Free energy of the Ising antiferromagnet on the Shastry–Sutherland lattice with two types of bond

The infinite Shastry–Sutherland lattice has sites A, B, C and D in each cell (x,y). With a bare letter meaning cell 0, the bonds of type 1 are the translates of A–B, A–B(−1,0), A–C, A–C(0,−1), A–D(−1,−1), B–D, B–D(0,−1), C–D and C–D(−1,0); those of type 2 are the translates of B–C. Each site has a spin + or −, and δᵢⱼ is 1 for equal spins and 0 otherwise. The Boltzmann weight has a factor (1/2)^δᵢⱼ for each bond of type 1 and (3/5)^δᵢⱼ for each bond of type 2. Up to a shift of the energy's zero, that is H = −ΣJσᵢσⱼ with βJ₁ = −0.347 and βJ₂ = −0.255. Z sums these weights on a box of N sites with free boundaries. Bound p = lim (ln Z)/N, which is −βf per site.

Bounds are rounded outwards (lower ones down, upper ones up). Gaps and percentages come from the printed numbers.

Give the states +, − independent probabilities (1/4, 3/4) on A and D; (3/4, 1/4) on B and C. By Gibbs–Bogoliubov, p is at least any state's entropy plus its mean log weight, here 0.5623 + (29/32) ln(1/2) + (5/32) ln(3/5), so p ≥ −0.1457.

Order the sites by y, then x, then letter, and write the weight as a product of one factor W per site, which depends on that site and on a few earlier ones, its shield. Summing over the last site turns its W into a number R(shield), and so on backwards, so each site multiplies Z by between min R and max R. Moving a positive factor from some sites in one W to their translates in another leaves p unchanged, and can make R more even. Each site is numbered 0, and its shield 1, 2, … is the first k of its list, but always includes those before the semicolon, with which it interacts.
A: B(−1,0), C(0,−1), D(−1,−1); D(−1,0), D(0,−1), C(1,−1), D(1,−1), C(2,−1), D(−2,0), C(−1,0)
B: A, D(0,−1); D(−1,0), C(1,−1), D(1,−1), C(2,−1), D(2,−1), D(−2,0), C(−1,0), C(3,−1)
C: B, A, D(−1,0); D(1,−1), D(−2,0), C(1,−1), D(0,−1), C(−1,0), C(2,−1), D(2,−1)
D: C, B; D(−1,0), D(1,−1), C(1,−1), D(0,−1), C(2,−1), D(2,−1), D(−2,0), C(−1,0)
Shield states are listed up to reversing all spins.

With nothing moved, only the sites that interact with site 0 matter.
A: W = (1/2)^(δ₀₁ + δ₀₂ + δ₀₃), so R(+++) = 1/8 + 1 = 9/8, R(++−) = R(+−+) = R(+−−) = 1/4 + 1/2 = 3/4.
B: W = (1/2)^(δ₀₁ + δ₀₂), so R(++) = 1/4 + 1 = 5/4, R(+−) = 2×1/2 = 1.
C: W = (1/2)^(δ₀₂ + δ₀₃) · (3/5)^δ₀₁, so R(+++) = 3/20 + 1 = 23/20, R(++−) = R(+−+) = 3/10 + 1/2 = 4/5, R(+−−) = 3/5 + 1/4 = 17/20.
D: W = (1/2)^(δ₀₁ + δ₀₂), so R(++) = 1/4 + 1 = 5/4, R(+−) = 2×1/2 = 1.
Hence 3/4 × 1 × 4/5 × 1 ≤ e^(4p) ≤ 9/8 × 5/4 × 23/20 × 5/4, and −0.128 ≤ p ≤ 0.176.

At k = 2, move factors from 1,3 of A to 0,2 of B; 2,3 of A to 0,3 of C; 1,2 of C to 0,1 of B and 1,2 of D to 0,1 of C.
A: W = (1/2)^(δ₀₁ + δ₀₂ + δ₀₃) · (4/5)^(δ₁₃ + δ₂₃), so R(+++) = 2/25 + 16/25 = 18/25, R(++−) = 1/4 + 1/2 = 3/4, R(+−+) = R(+−−) = 1/5 + 2/5 = 3/5.
B: W = (1/2)^(δ₀₁ + δ₀₂) · (5/4)^δ₀₂ · (6/5)^δ₀₁, so R(++) = 3/8 + 1 = 11/8, R(+−) = 3/5 + 5/8 = 49/40.
C: W = (1/2)^(δ₀₂ + δ₀₃) · (3/5)^δ₀₁ · (5/4)^(δ₀₁ + δ₀₃) · (5/6)^δ₁₂, so R(+++) = 25/128 + 5/6 = 395/384, R(++−) = 5/16 + 25/48 = 5/6, R(+−+) = 15/32 + 1/2 = 31/32, R(+−−) = 3/4 + 5/16 = 17/16.
D: W = (1/2)^(δ₀₁ + δ₀₂) · (4/5)^δ₁₂, and R = 1/5 + 4/5 = 1 always.
Hence 3/5 × 49/40 × 5/6 × 1 ≤ e^(4p) ≤ 3/4 × 11/8 × 17/16 × 1, and −0.123 ≤ p ≤ 0.023.

At k = 4, move factors from 1,2 of A to 0,4 of B; 1,3 of A to 0,2 of B; 2,3 of A to 0,3 of C; 1,4 of A to 2,0 of D; 2,3 of C to 0,4 of A; 1,2 of C to 0,1 of B; 1,3 of C to 0,3 of B and 1,2 of D to 0,1 of C.
A: W = (1/2)^(δ₀₁ + δ₀₂ + δ₀₃) · (11/13)^δ₁₂ · (11/14)^δ₁₃ · (9/11)^δ₂₃ · (27/26)^δ₁₄ · (7/6)^δ₀₄, so R(++++) = 0.6473, R(+++−) = 0.7026, R(++−+) = 0.6956, R(++−−) = 0.7051, R(+−++) = 0.237981 + 0.407967 ≈ 0.6459, R(+−+−) = 0.6548, R(+−−+) = 0.4956 + 0.2124 = 0.7080, R(+−−−) = 0.6477.
B: W = (1/2)^(δ₀₁ + δ₀₂) · (13/11)^δ₀₄ · (14/11)^δ₀₂ · (12/11)^δ₀₁ · (17/16)^δ₀₃, so R(++++) = 1.436, R(+++−) = 1.551, R(++−+) = 1.473, R(++−−) = 0.347 + 1.256 = 1.603, R(+−++) = 1.321, R(+−+−) = 1.332, R(+−−+) = 0.645 + 0.676 = 1.321, R(+−−−) = 1.345.
C: W = (1/2)^(δ₀₂ + δ₀₃) · (3/5)^δ₀₁ · (11/9)^δ₀₃ · (6/7)^δ₂₃ · (11/12)^δ₁₂ · (16/17)^δ₁₃ · (14/11)^δ₀₁, so R(++++) = R(+++−) = 0.1725 + 0.7395 = 0.9120, R(++−+) = R(++−−) = 0.3500 + 0.5602 = 0.9102, R(+−++) = R(+−+−) = 0.4392 + 0.4706 = 0.9098, R(+−−+) = R(+−−−) = 0.65455 + 0.26190 ≈ 0.9165.
D: W = (1/2)^(δ₀₁ + δ₀₂) · (26/27)^δ₀₂ · (11/14)^δ₁₂, so R(+−++) = R(+−+−) = R(+−−+) = R(+−−−) = 1/2 + 13/27 = 53/54, and otherwise R = 737/756.
Hence, rounding outwards, 0.6459 × 1.320 × 0.9098 × 737/756 ≤ e^(4p) ≤ 0.7081 × 1.603 × 0.9165 × 53/54, and −0.070 ≤ p ≤ 0.006.

Next, arbitrary moved factors are optimized for each side separately, the lower one by a local search. The upper bound is then the Markov entropy decomposition, which replaces the entropy per site by that of a site given its shield. Gaps are relative to Δ = p + 0.1505, the gain over uniformly random states, which is 0.116 at the midpoint of the best bounds.
k | shield states | p ≥ | p ≤ | gap/Δ | time
2 | 12 | −0.086 | 0.018 | 90% | 0.1 s
3 | 16 | −0.085 | 0.018 | 89% | 0.1 s
4 | 32 | −0.060 | −0.012 | 41% | 0.2 s
5 | 64 | −0.045 | −0.024 | 18% | 0.2 s
6 | 128 | −0.0380 | −0.0302 | 6.7% | 0.3 s
7 | 256 | −0.0362 | −0.0317 | 3.9% | 0.4 s
8 | 512 | −0.0351 | −0.0330 | 1.8% | 0.9 s
9 | 1,024 | −0.0350 | −0.0331 | 1.6% | 4 s
10 | 2,048 | −0.03429 | −0.03385 | 0.38% | 4 s

The Bethe approximation, −0.0099, lies 21% of Δ above the best upper bound. At k = 8, the upper bound is 0.176 with nothing moved, no better with one-site factors, −0.0317 with pairs, no better with triples and −0.0330 with four-site factors, as with all factors.

The local distribution that attains the k = 10 upper bound has, uncertified, ⟨δᵢⱼ⟩ = 0.362 on type 1 and ⟨δᵢⱼ⟩ = 0.499 on type 2, against 0.403 and 0.625 in the product state. With the weight (3/5)^(δᵢⱼ) changed to w^(δᵢⱼ), w = 6/11 gives p ≤ −0.04543 and w = 33/50 gives p ≤ −0.02166. As p is convex in ln w, with slope (1/4)⟨δᵢⱼ⟩ on type 2, chords to p ≥ −0.03429 prove 0.467 ≤ ⟨δᵢⱼ⟩ ≤ 0.531, averaged over bonds of type 2.